Orientation of tribromo(methyl)silane in 4 kV/cm and 30 GW/cm²

Treat tribromo(methyl)silane (SMILES C[Si](Br)(Br)Br) as a rigid symmetric top with B = 0.7929 GHz. A static field of 4 kV/cm acts on its dipole of 1.91 D, and a nonresonant laser of 30 GW/cm², polarized along that field, acts on its polarizability anisotropy of −2.1 Å³ (B3LYP/def2-SVPD). The coupling is 0.5034 GHz per D·kV/cm and 0.3163 GHz per Å³·GW/cm². In units of B, rounded, with constants dropped and nuclear spin ignored,

H = J² − 4.85 cos θ + 25.1 cos²θ,

where θ is the angle between axis and field. The angular momentum J has projection M = 0 on the field and K = 1 on the axis. Bound the lowest energy E in this sector, and its ⟨cos θ⟩. All claims are about this model, not about experiment.

Bounds, including derived ones and the tabulated min U and max U, are rounded outwards (lower ones down, upper ones up). Slacks come from the printed numbers.

Put c = cos θ and write the state's θ dependence as (1 − c²)^(1/2)f(c). Then H takes f to −(1 − c²)f″ + 4cf′ + (2 − 4.85c + 25.1c²)f. Dropping the derivatives gives E ≥ 1.76, from c = 0.0966. The field-free state f = 1 has ⟨c⟩ = 0 and ⟨c²⟩ = 0.2, so E ≤ 7.020.

For f = exp(∫W dc) the local energy is

U = 2 − 4.85c + 25.1c² + 4cW − (1 − c²)(W′ + W²),

and Barta's inequalities put E between its least and greatest values on [−1, 1]. The least is concave in W, so finding a good polynomial W is a convex problem.

W = 0.487 − 3.26c gives U ≈ 5.0228 + 0.2732c − 1.5904c² − 3.1752c³ + 10.6276c⁴, with minima 4.944 at c = −0.23 and 4.944 at c = 0.38.

W = 0.494 − 3.342c + 0.236c² − 1.02c³ gives U ≈ 5.09796 − 0.0441c + 0.2919c² + 0.69929c³ − 2.61124c⁴ − 2.10374c⁵ + 5.83298c⁶ − 0.48144c⁷ + 1.0404c⁸, with minima 5.0963 at c = −0.43, 5.0965 at c = 0.07 and 5.0964 at c = 0.55.

W = 0.49517 − 3.3601c + 0.2257c² − 0.9749c³ + 0.181c⁴ − 0.579c⁵ gives U ≈ 5.114907 + 0.006921c − 0.044398c² − 0.21521c³ + 0.802777c⁴ + 1.195601c⁵ − 3.352414c⁶ − 1.615559c⁷ + 3.761434c⁸ − 0.404676c⁹ + 0.826454c¹⁰ − 0.209598c¹¹ + 0.335241c¹², with minima 5.11408 at c = −0.57, 5.11388 at c = −0.15, 5.11392 at c = 0.27 and 5.11388 at c = 0.67.

In the table, Ritz's upper bound uses a polynomial f of one degree more than W. Degree 25 gives E ≤ 5.11742592, which is 1.90 below the field-free state's energy. Slack is the distance from min U up to that bound, relative to 1.90. The moments are those of the dual optimum, an uncertified distribution on the lowest points of U. Degree 2 gave no real gain, so its row repeats the W and moments of degree 1.

degree of W | min U | slack | max U | Ritz | ⟨c⟩ | ⟨c²⟩ | time
0 | 1.7 | 180% | 32 | 6.6 | 0.084 | 0.007 | 30 ms
1 | 4.94 | 9.3% | 17 | 5.26 | 0.097 | 0.100 | 50 ms
2 | 4.94 | 9.3% | 17 | 5.183 | 0.097 | 0.100 | 60 ms
3 | 5.096 | 1.1% | 11.6 | 5.1222 | 0.100 | 0.105 | 70 ms
5 | 5.1138 | 0.19% | 8.7 | 5.117482 | 0.100 | 0.105 | 100 ms
7 | 5.11672 | 0.037% | 7.1 | 5.11742619 | 0.100 | 0.105 | 200 ms
10 | 5.11727 | 0.0082% | 6.10 | 5.11742592 | 0.100 | 0.105 | 300 ms

The state of degree 25 has ⟨c⟩ = 0.100 and ⟨c²⟩ = 0.105. Altogether 5.11727 ≤ E ≤ 5.11742592, or about 4.058 GHz for tribromo(methyl)silane. Ritz's bound is at least as close as Barta's in every row. The constant W = 4.85/4 would make U flat, and the bound exact, if the cos²θ coupling were W² ≈ 1.47 in place of −25.1.

E is concave in the coupling x = 4.85 of cos θ, with slope −⟨cos θ⟩. Lower bounds on either side (each from its own W), with the Ritz bound at x (rounded up), therefore enclose the slope. W of degree 0 gives E ≥ −4 at x = −25.15 and E ≥ −9 at 34.85, so (−4 − 6)/30 ≤ ⟨cos θ⟩ ≤ (6 + 9)/30, or −0.34 ≤ ⟨cos θ⟩ ≤ 0.50. W of degree 1 gives E ≥ 5.14 at x = 1.85 and E ≥ 4.56 at 7.85, so (5.14 − 5.12)/3 ≤ ⟨cos θ⟩ ≤ (5.12 − 4.56)/3, or 0.00 ≤ ⟨cos θ⟩ ≤ 0.19. W of degree 10 gives E ≥ 5.12715 at x = 4.75 and E ≥ 5.10718 at 4.95, so (5.12715 − 5.11743)/0.1 ≤ ⟨cos θ⟩ ≤ (5.11743 − 5.10718)/0.1, or 0.0972 ≤ ⟨cos θ⟩ ≤ 0.1025. The mean dipole of tribromo(methyl)silane along the field is between 0.185 and 0.196 D.

Gaps and ratios use the printed bounds unless stated. Intermediate decimals and uncertified values are each rounded from full precision. The final lower bound is the table's at degree 10.